Cutting planes from counting electrons and coupling spins: H₇⁻ on a cubic lattice with spacing 2.20 Å

H₇⁻, on the sites (0,0,1), (1,0,0), (1,0,1), (1,1,0), (1,1,1), (2,1,0), (2,1,1) of a cubic lattice with spacing 2.20 Å. We keep all 8 electrons, in 7 atom-centred combinations of RHF/STO-6G orbitals. They are 1 = s(H1), 2 = s(H2), 3 = s(H3), 4 = s(H4), 5 = s(H5), 6 = s(H6), 7 = s(H7).

H = Σ h_pq E_pq + ½ Σ (pq|rs)(E_pq E_rs − δ_qr E_ps), where E_pq = a_p†a_q + b_p†b_q, and a and b annihilate up and down electrons. Our bounds are for this finite model, defined by these rounded integrals, with h_pq = h_qp, (pq|rs) = (qp|rs) = (rs|pq) and all others zero. All energies are in millihartree.
h11 = −1392, h22 = −1592, h33 = −1661, h44 = −1661, h55 = −1692, h66 = −1521, h77 = −1530, h12 = −5, h13 = −37, h14 = −1, h15 = −5, h17 = 1, h23 = −39, h24 = −39, h25 = −3, h26 = −5, h27 = −1, h34 = −3, h35 = −39, h36 = −1, h37 = −5, h45 = −39, h46 = −39, h47 = −3, h56 = −3, h57 = −40, h67 = −39
(11|11) = 778, (11|22) = 170, (11|33) = 239, (11|44) = 139, (11|55) = 170, (11|66) = 98, (11|77) = 107, (22|22) = 781, (22|33) = 239, (22|44) = 239, (22|55) = 169, (22|66) = 170, (22|77) = 138, (33|33) = 784, (33|44) = 169, (33|55) = 239, (33|66) = 139, (33|77) = 170, (44|44) = 784, (44|55) = 239, (44|66) = 239, (44|77) = 169, (55|55) = 784, (55|66) = 169, (55|77) = 239, (66|66) = 781, (66|77) = 239, (77|77) = 781
(13|13) = 1, (23|23) = 1, (24|24) = 1, (35|35) = 1, (45|45) = 1, (46|46) = 1, (57|57) = 1, (67|67) = 1
(11|12) = −1, (11|13) = −5, (11|15) = −2, (11|23) = 1, (11|35) = 1, (22|12) = −1, (22|23) = −5, (22|24) = −5, (22|25) = −1, (22|26) = −1, (22|34) = 1, (22|35) = 1, (22|45) = 1, (22|46) = 1, (33|12) = 1, (33|13) = −7, (33|15) = 1, (33|23) = −6, (33|24) = 1, (33|25) = 1, (33|34) = −1, (33|35) = −6, (33|37) = −1, (33|45) = 1, (33|57) = 1, (44|14) = −1, (44|23) = 1, (44|24) = −6, (44|25) = 1, (44|26) = 1, (44|34) = −1, (44|35) = 1, (44|45) = −6, (44|46) = −6, (44|47) = −1, (44|56) = 1, (44|57) = 1, (44|67) = 1, (55|15) = −1, (55|23) = 1, (55|24) = 1, (55|25) = −1, (55|34) = 1, (55|35) = −5, (55|37) = 1, (55|45) = −6, (55|47) = 1, (55|56) = −1, (55|57) = −6, (55|67) = 1, (66|24) = 1, (66|26) = −2, (66|45) = 1, (66|46) = −5, (66|47) = 1, (66|56) = −1, (66|57) = 1, (66|67) = −6, (77|13) = −1, (77|35) = 1, (77|37) = −2, (77|45) = 1, (77|46) = 1, (77|47) = −1, (77|56) = 1, (77|57) = −5, (77|67) = −6

How far can a lower bound on the energy E of the lowest singlet be raised by linear inequalities that can be derived by hand, with no new matrix conditions? The variational 2-RDM (two-electron reduced density matrix) lower bound, or bootstrap, is a semidefinite program. Its unknowns are the one- and two-body moments (expectation values), and it minimizes ⟨H⟩ under conditions that the true state meets. The moments that it finds, the minimizer, need not be those of any state. They can be taken real, and averaged over spin rotations. We start with the sum rules ⟨N⟩ = 8, ⟨E_pq N⟩ = 8⟨E_pq⟩ and ⟨S²⟩ = 0, and with ⟨O†O⟩ ≥ 0 for every O that removes two electrons (the P condition), adds two (Q) or moves one (G). At each step we try several further conditions, and keep the cheapest that gains at least three quarters as much as the best.

For orbital 1, say, n1 = E11, q1 = n1 − 1, S1 is its spin, and s1 projects on single occupation. A configuration lists the number of electrons in each orbital. The upper bound comes from a trial state, here the lowest singlet eigenvector, at −6993.008. Its main configurations, with their weights rounded down, are 1111211 20.6%, 1121111 17.8%, 1112111 14.6%, 1111112 12.0%, 1111121 11.4%, 1211111 9.9%. Numbers are computed in floating point unless they are called proved. Proved bounds are rounded outwards. Unproved energies and gains can be off by 1 in their last digit, as we round them so that they add up. Working uses the printed numbers, an expectation value given without working uses the unrounded moments, and a 0 may be a small number rounded.

Step 1. P, Q and G give −7069.574, which leaves a gap of 76.566. We show a few of the moments, rounded, in units of 10⁻³. We mostly pick ones that differ a lot from the trial state's, or that a test below depends on.
moment | meaning | trial state | minimizer
s3 | s(H3) singly occupied | 778 | 811
s5 | s(H5) singly occupied | 753 | 842
q1q3 | excess electrons in s(H1) times excess electrons in s(H3) | −18 | −39
q2q3 | excess electrons in s(H2) times excess electrons in s(H3) | −9 | −34
S2·S7 | spin correlation of s(H2) and s(H7) | −366 | −49
S4·S5 | spin correlation of s(H4) and s(H5) | 5 | −154
E76 | an electron from s(H6) to s(H7) | 248 | 338
Against the trial state, the minimizer changes the terms of H that move no electrons by −43.63. Among the others, it saves most on moving an electron from s(H6) to s(H7) (−9.19), then an electron from s(H2) to s(H3) (−7.91), then an electron from s(H4) to s(H5) (−4.70).

To find the numbered tests, we scan thousands of simple inequalities at the minimizer, and pick a few that it breaks, favouring short ones with a large estimated gain.

(1) X = q1 + q2 + q3, the electrons in s(H1), s(H2) and s(H3) less 3, takes integer values, so X² ≥ X.
⟨X⟩ = ⟨q1 + q2 + q3⟩ = 94 + 131 + 174 = 399
⟨X²⟩ = ⟨3 − s1 − s2 − s3 + 2 q1q2 + 2 q1q3 + 2 q2q3⟩ = 3000 − 899 − 859 − 811 + 2(−10) + 2(−39) + 2(−34) = 265
⟨½X(X − 1)⟩ = ½(265) − ½(399) = −67, which is impossible. The trial state gives 6.5.

(2) Let F be the part of H on s(H2), s(H3) and s(H5), with the mean field of electrons outside (1 in orbital 1, 1 in orbital 4, 1 in orbital 6, 1 in orbital 7), which makes h22 = −875.5, h33 = −944.5, h55 = −876, h23 = −37, h25 = −2 and h35 = −36.
Diagonalizing it for each number of electrons and spin that can occur there, and rounding down to eighths, shows that F is at least: (0, 0) 0, (1, ½) −972.625, (2, 0) −1642.625, (2, 1) −1632.125, (3, ½) −2066.25, (3, 3/2) −2051, (4, 0) −1806.5, (4, 1) −1802.25, (5, ½) −1289.875, (6, 0) −459.
With X = n2 + n3 + n5 − 3 and T = S2 + S3 + S5, it follows that F ≥ L = −2067.75 + 134 X + 127 X² + 2 T². This is a subsystem constraint.
As plain numbers, the minimizer has ⟨F⟩ = −1949.49, ⟨X⟩ = 0.4529, ⟨X²⟩ = 0.4643 and ⟨T²⟩ = 1.0261, so ⟨F − L⟩ = −1949.49 + 2067.75 − 134(0.4529) − 127(0.4643) − 2(1.0261) ≈ −3.45, which is impossible. The trial state gives 16.98. Mixing in 3.45/20.43 ≈ 17% of the trial state would repair it, so alone it can close at most that much of the gap.

A condition's cost is its number of Lagrange multipliers: one for an equation or inequality, and r(r + 1)/2 for each spin block with r rows, which makes 3724 for P, Q and G. Its gain is the rise in the bound when we add it and solve again.
condition | cost | gain
(1) alone | 1 | 4.813
(2) alone | 1 | 0.266
(1) and (2) | 2 | 4.918
(1) for every choice of orbitals | 35 | 12.137
We keep (1) for every choice of orbitals, and the gap falls to 64.429.

Step 2.
moment | meaning | trial state | minimizer
q7 | excess electrons in s(H7) | 126 | 147
s3 | s(H3) singly occupied | 778 | 814
S1·S7 | spin correlation of s(H1) and s(H7) | 59 | −141
S2·S7 | spin correlation of s(H2) and s(H7) | −366 | −68
E32 | an electron from s(H2) to s(H3) | 219 | 324

(3) X = q6 + q7, the electrons in s(H6) and s(H7) less 2, takes integer values, so X² ≥ X.
⟨X⟩ = ⟨q6 + q7⟩ = 141 + 147 = 288
⟨X²⟩ = ⟨2 − s6 − s7 + 2 q6q7⟩ = 2000 − 848 − 842 + 2(−22) = 266
⟨½X(X − 1)⟩ = ½(266) − ½(288) = −11, which is impossible. The trial state gives 7.9. So alone it can close at most 11/18.9 ≈ 58% of the gap.

(4) Let F be the part of H on s(H1), s(H2) and s(H3), with the mean field of electrons outside (1 in orbital 4, 1 in orbital 5, 1 in orbital 6, 1 in orbital 7), which makes h11 = −878, h22 = −876.5, h33 = −944.5, h12 = −5, h13 = −38 and h23 = −37.
Diagonalizing it for each number of electrons and spin that can occur there shows that F is at least: (0, 0) 0, (1, ½) −975, (2, 0) −1649.5, (2, 1) −1634.625, (3, ½) −2069.875, (3, 3/2) −2053, (4, 0) −1812.25, (4, 1) −1810.625, (5, ½) −1299.5, (6, 0) −467.
With X = n1 + n2 + n3 − 3 and T = S1 + S2 + S3, it follows that F ≥ L = −2070.625 + 131 X + 127 X² + T².
As plain numbers, the minimizer has ⟨F⟩ = −1981.76, ⟨X⟩ = 0.3806, ⟨X²⟩ = 0.3806 and ⟨T²⟩ = 0.8118, so ⟨F − L⟩ = −1981.76 + 2070.625 − 131(0.3806) − 127(0.3806) − 1(0.8118) ≈ −10.14, which is impossible. The trial state gives 8.14. So alone it can close at most 10.14/18.28 ≈ 55% of the gap.

A triangle inequality says that the probabilities of an occupation pattern on three spin orbitals and of its opposite have a nonnegative sum.
condition | cost | gain
(3) alone | 1 | 1.038
(4) alone | 1 | 2.736
(2) alone | 1 | 0.028
(3) and (4) | 2 | 4.162
(3) for every choice of orbitals | 21 | 1.112
all triangle inequalities | 728 | 0.000
We keep (3) and (4), and the gap falls to 60.267.

Step 3.
moment | meaning | trial state | minimizer
q4 | excess electrons in s(H4) | 151 | 178
S1·S7 | spin correlation of s(H1) and s(H7) | 59 | −122
S2·S7 | spin correlation of s(H2) and s(H7) | −366 | −63
E42 | an electron from s(H2) to s(H4) | 283 | 373
E76 | an electron from s(H6) to s(H7) | 248 | 344

(5) Let F be the part of H on s(H2), s(H4) and s(H6), with the mean field of electrons outside (1 in orbital 1, 1 in orbital 3, 1 in orbital 5, 1 in orbital 7), which makes h22 = −876.5, h44 = −945.5, h66 = −876.5, h24 = −37, h26 = −5 and h46 = −38.
Diagonalizing it for each number of electrons and spin that can occur there shows that F is at least: (0, 0) 0, (1, ½) −975.5, (2, 0) −1648.25, (2, 1) −1633.25, (3, ½) −2068.625, (3, 3/2) −2052.5, (4, 0) −1808.25, (4, 1) −1808.375, (5, ½) −1293.25, (6, 0) −463.
With X = n2 + n4 + n6 − 3, it follows that F ≥ L = −2068.625 + 133 X + 127 X².
As plain numbers, the minimizer has ⟨F⟩ = −1960, ⟨X⟩ = 0.4468 and ⟨X²⟩ = 0.4468, so ⟨F − L⟩ = −1960 + 2068.625 − 133(0.4468) − 127(0.4468) ≈ −7.54, which is impossible. The trial state gives 8.46. So alone it can close at most 7.54/16 ≈ 47% of the gap.

condition | cost | gain
(5) alone | 1 | 1.031
(2) alone | 1 | 0.000
all triangle inequalities | 728 | 0.000
We keep (5) alone, and the gap falls to 59.236.

Step 4.
moment | meaning | trial state | minimizer
q7 | excess electrons in s(H7) | 126 | 150
S2·S7 | spin correlation of s(H2) and s(H7) | −366 | −77
S4·S5 | spin correlation of s(H4) and s(H5) | 5 | −151
E32 | an electron from s(H2) to s(H3) | 219 | 322
E76 | an electron from s(H6) to s(H7) | 248 | 367
Against the trial state, the minimizer changes the terms of H that move no electrons by −10.57. Among the others, it saves most on moving an electron from s(H6) to s(H7) (−11.55), then an electron from s(H2) to s(H3) (−8.99), then an electron from s(H2) to s(H4) (−8.42).

(6) Let F be the part of H on s(H6) and s(H7), with the mean field of electrons outside (1 in orbital 1, 1 in orbital 2, 1 in orbital 3, 1 in orbital 4, 1 in orbital 5), which makes h66 = −706.5, h77 = −707.5 and h67 = −37.
Diagonalizing it for each number of electrons and spin that can occur there shows that F is at least: (0, 0) 0, (1, ½) −744.125, (2, 0) −1187.375, (2, 1) −1176, (3, ½) −912.125, (4, 0) −312.
With X = n6 + n7 − 2 and T = S6 + S7, it follows that F ≥ L = −1188 + 104 X + 167 X² + 6 T².
As plain numbers, the minimizer has ⟨F⟩ = −1111.81, ⟨X⟩ = 0.286, ⟨X²⟩ = 0.286 and ⟨T²⟩ = 0.6139, so ⟨F − L⟩ = −1111.81 + 1188 − 104(0.286) − 167(0.286) − 6(0.6139) ≈ −5, which is impossible. The trial state gives 6.51. So alone it can close at most 5/11.51 ≈ 43% of the gap.

condition | cost | gain
(6) alone | 1 | 0.961
(2) alone | 1 | 0.000
all triangle inequalities | 728 | 0.000
We keep (6) alone, and the gap falls to 58.275.

In one more step we solve with 6 conditions, but the one that we would keep narrows the gap by under 1%. We stop without it.

Erdahl's T1 condition is ⟨O†O + OO†⟩ ≥ 0 for any sum O of products of three annihilators. The three-body terms cancel. T2 is like T1, but for products of a creator followed by two annihilators. T2′ extends T2 by letting each of its two squares add its own single annihilators, on any of the same orbitals, to O.
These four additions cost 39, and close 24% of the gap. Leaving out each addition in turn would lose 11.453, 4.363, 0.914 and 0.961. For comparison, P, Q and G would leave 29.088 with all of T1 at a cost of 6958, or 26.634 with all of T2′ at a cost of 74781. On top of all of T2′, our inequalities would still gain 8.159, so it doesn't imply them all.

For the conditions that we kept, the Lagrange multipliers write H as a constant plus terms with nonnegative expectation values (a sum-of-squares certificate, too long to print). Rounding them and the trial state, checking in exact arithmetic and rounding the result outwards proves −7051.284 ≤ E ≤ −6993.008.
Evaluating the certificate in the trial state shows where the remaining gap is, rounded so as to add up: 16.148 in P, 7.985 in Q, 23.747 in G, 2.009 in (1) for every choice of orbitals, 4.486 in (3) and (4), 1.807 in (5) and 2.093 in (6).